Anticommuting sets for the transverse-field Ising model on a graph of six sites and eight bonds

Each site has a spin ½ with Pauli matrices X, Y, Z, and a string is a product of these. Enclose the lowest eigenvalue E₀ of
  (a) H = 3Z₁Z₂ + 3Z₁Z₃ + 3Z₁Z₄ + 3Z₂Z₅ + 3Z₃Z₄ + 2Z₃Z₅ + 2Z₄Z₅ + 2Z₅Z₆ − 4X₁ − 2X₂ − 4X₃ − 4X₄ − 5X₅ − 4X₆
  (b) H = Z₁Z₂ + Z₁Z₃ + Z₁Z₄ + Z₂Z₅ + Z₃Z₄ + Z₃Z₅ + Z₄Z₅ + Z₅Z₆ − X₁ − X₂ − X₃ − X₄ − X₅ − X₆

Bounds are rounded outwards (lower ones down, upper ones up). Percentages come from the rounded numbers as printed.

(a) Giving each term its own lowest eigenvalue, E₀ ≥ −44. These terms anticommute:
  Z₁Z₂ with X₁, X₂
  Z₁Z₃ with X₁, X₃
  Z₁Z₄ with X₁, X₄
  Z₂Z₅ with X₂, X₅
  Z₃Z₄ with X₃, X₄
  Z₃Z₅ with X₃, X₅
  Z₄Z₅ with X₄, X₅
  Z₅Z₆ with X₅, X₆
A sum Σ aP of mutually anticommuting strings squares to Σ a², so it is at least −√(Σ a²). Splitting the terms into such groups,
  −4X₁ + 3Z₁Z₃ ≥ −√(16 + 9) = −5
  −2X₂ + 3Z₁Z₂ ≥ −√(4 + 9) = −√13
  −4X₃ + 3Z₃Z₄ ≥ −√(16 + 9) = −5
  −4X₄ + 3Z₁Z₄ ≥ −√(16 + 9) = −5
  −5X₅ + 3Z₂Z₅ ≥ −√(25 + 9) = −√34
  −4X₆ + 2Z₅Z₆ ≥ −√(16 + 4) = −2√5
  2Z₃Z₅ + 2Z₄Z₅ ≥ −4 (term by term)
and E₀ ≥ −19 − 2√5 − √13 − √34 ≥ −32.9087.

Putting a = ⟨P⟩ gives Σ⟨P⟩² ≤ 1 on any such set. These inequalities can be added with weights, even where the sets overlap. The weighted sets
  1 × {Z₁Z₂, X₁}
  2 × {Z₁Z₂, X₂}
  3 × {Z₁Z₃, X₁}
  3 × {Z₁Z₄, X₄}
  3 × {Z₃Z₄, X₃}
  3 × {Z₂Z₅, X₅}
  1 × {Z₃Z₅, X₃}
  1 × {Z₃Z₅, X₅}
  1 × {Z₄Z₅, X₄}
  1 × {Z₄Z₅, X₅}
  3 × {Z₅Z₆, X₆}
add up to 3⟨Z₁Z₂⟩² + 3⟨Z₁Z₃⟩² + 3⟨Z₁Z₄⟩² + 3⟨Z₂Z₅⟩² + 3⟨Z₃Z₄⟩² + 2⟨Z₃Z₅⟩² + 2⟨Z₄Z₅⟩² + 3⟨Z₅Z₆⟩² + 4⟨X₁⟩² + 2⟨X₂⟩² + 4⟨X₃⟩² + 4⟨X₄⟩² + 5⟨X₅⟩² + 3⟨X₆⟩² ≤ 22. By Cauchy–Schwarz, with each squared coupling divided by its coefficient in that sum,
  ⟨H⟩² ≤ 22·(9/3 + 9/3 + 9/3 + 9/3 + 9/3 + 4/2 + 4/2 + 4/3 + 16/4 + 4/2 + 16/4 + 16/4 + 25/5 + 16/3) = 2948/3,
so E₀ ≥ −31.3476.

For an upper bound, take these blocks side by side (unnormalized, with Z = 1 on ↑):
  |↑↑↑⟩ + |↑↑↓⟩ + |↑↓↑⟩ + |↑↓↓⟩ + 3|↓↑↑⟩ + 2|↓↑↓⟩ + 2|↓↓↑⟩ + |↓↓↓⟩ on sites 1, 3 and 4, with ⟨X₁⟩ = 8/11, ⟨Z₁⟩ = −7/11, ⟨X₃⟩ = ⟨X₄⟩ = 10/11, ⟨Z₃⟩ = ⟨Z₄⟩ = 4/11, ⟨Z₁Z₃⟩ = ⟨Z₁Z₄⟩ = −4/11, ⟨Z₃Z₄⟩ = 1/11
  2|↑↑↑⟩ + 2|↑↑↓⟩ + 6|↑↓↑⟩ + 4|↑↓↓⟩ + |↓↑↑⟩ + |↓↑↓⟩ + |↓↓↑⟩ + |↓↓↓⟩ on sites 2, 5 and 6, with ⟨X₂⟩ = 7/16, ⟨Z₂⟩ = 7/8, ⟨X₅⟩ = 11/16, ⟨Z₅⟩ = ⟨Z₂Z₅⟩ = −11/16, ⟨X₆⟩ = 15/16, ⟨Z₅Z₆⟩ = −5/16
A term's mean is the product of its parts' means in the blocks. This gives ⟨H⟩ = 3·(−7/11)·(7/8) + 3·(−4/11) + 3·(−4/11) + 3·(−11/16) + 3·(1/11) + 2·(4/11)·(−11/16) + 2·(4/11)·(−11/16) + 2·(−5/16) − 4·(8/11) − 2·(7/16) − 4·(10/11) − 4·(10/11) − 5·(11/16) − 4·(15/16) = −2245/88 ≤ −25.5113.

Hence −31.3476 ≤ E₀ ≤ −25.5113, a gap of 23% of the trial energy's depth below the spectrum's mean (at 0). Numerically (uncertified) E₀ ≈ −26.5556, so the lower bound has 82% of the slack. In the numerical ground state the sets have Σ⟨P⟩² ≈ 0.90, 0.85, 0.67, 0.92, 0.80, 0.91, 0.89, 0.71, 0.89, 0.71, 0.99. Equality in the bound would need, among other things, ⟨Z₃Z₄⟩ ≈ −0.70, ⟨Z₁Z₃⟩ ≈ −0.70 and ⟨Z₁Z₄⟩ ≈ −0.70, where that state has −0.03, −0.34 and −0.34.

(b) Term by term, E₀ ≥ −14. Grouping the terms,
  −X₁ + Z₁Z₂ ≥ −√(1 + 1) = −√2
  −X₂ + Z₂Z₅ ≥ −√(1 + 1) = −√2
  −X₃ + Z₁Z₃ ≥ −√(1 + 1) = −√2
  −X₄ + Z₁Z₄ ≥ −√(1 + 1) = −√2
  −X₅ + Z₃Z₅ ≥ −√(1 + 1) = −√2
  −X₆ + Z₅Z₆ ≥ −√(1 + 1) = −√2
  Z₃Z₄ + Z₄Z₅ ≥ −2 (term by term)
and E₀ ≥ −2 − 6√2 ≥ −10.4853.

The weighted sets
  2 × {Z₁Z₂, X₁}
  3 × {Z₁Z₂, X₂}
  5 × {Z₁Z₃, X₁}
  5 × {Z₁Z₄, X₄}
  5 × {Z₃Z₄, X₃}
  4 × {Z₂Z₅, X₂}
  1 × {Z₂Z₅, X₅}
  2 × {Z₃Z₅, X₃}
  3 × {Z₃Z₅, X₅}
  2 × {Z₄Z₅, X₄}
  3 × {Z₄Z₅, X₅}
  6 × {Z₅Z₆, X₆}
add up to 5⟨Z₁Z₂⟩² + 5⟨Z₁Z₃⟩² + 5⟨Z₁Z₄⟩² + 5⟨Z₂Z₅⟩² + 5⟨Z₃Z₄⟩² + 5⟨Z₃Z₅⟩² + 5⟨Z₄Z₅⟩² + 6⟨Z₅Z₆⟩² + 7⟨X₁⟩² + 7⟨X₂⟩² + 7⟨X₃⟩² + 7⟨X₄⟩² + 7⟨X₅⟩² + 6⟨X₆⟩² ≤ 41. By Cauchy–Schwarz,
  ⟨H⟩² ≤ 41·(1/5 + 1/5 + 1/5 + 1/5 + 1/5 + 1/5 + 1/5 + 1/6 + 1/7 + 1/7 + 1/7 + 1/7 + 1/7 + 1/6) = 10537/105,
so E₀ ≥ −10.0177.

For an upper bound, take these blocks side by side:
  2|↑↑⟩ + 5|↑↓⟩ + |↓↑⟩ + |↓↓⟩ on sites 1 and 4, with ⟨X₁⟩ = 14/31, ⟨Z₁⟩ = 27/31, ⟨X₄⟩ = 22/31, ⟨Z₄⟩ = ⟨Z₁Z₄⟩ = −21/31
  |↑⟩ + 4|↓⟩ on site 2, with ⟨X₂⟩ = 8/17, ⟨Z₂⟩ = −15/17
  |↑⟩ + 3|↓⟩ on site 3, with ⟨X₃⟩ = 3/5, ⟨Z₃⟩ = −4/5
  3|↑↑⟩ + 7|↑↓⟩ + |↓↑⟩ + |↓↓⟩ on sites 5 and 6, with ⟨X₅⟩ = 1/3, ⟨Z₅⟩ = 14/15, ⟨X₆⟩ = 11/15, ⟨Z₅Z₆⟩ = −2/3
This gives ⟨H⟩ = (27/31)·(−15/17) + (27/31)·(−4/5) − 21/31 + (−15/17)·(14/15) + (−4/5)·(−21/31) + (−4/5)·(14/15) + (−21/31)·(14/15) − 2/3 − 14/31 − 8/17 − 3/5 − 22/31 − 1/3 − 11/15 ≤ −7.7684.

Hence −10.0177 ≤ E₀ ≤ −7.7684, a gap of 29% of the trial energy's depth below the spectrum's mean (at 0). Numerically E₀ ≈ −7.9790, so the lower bound has 91% of the slack. In the ground state the sets have Σ⟨P⟩² ≈ 0.82, 0.86, 0.64, 0.91, 0.68, 0.89, 0.77, 0.92, 0.58, 0.92, 0.58, 0.98. Equality in the bound would need, among other things, ⟨Z₃Z₄⟩ ≈ −0.82, ⟨Z₁Z₃⟩ ≈ −0.82 and ⟨Z₁Z₄⟩ ≈ −0.82, where that state has 0.33, −0.58 and −0.58.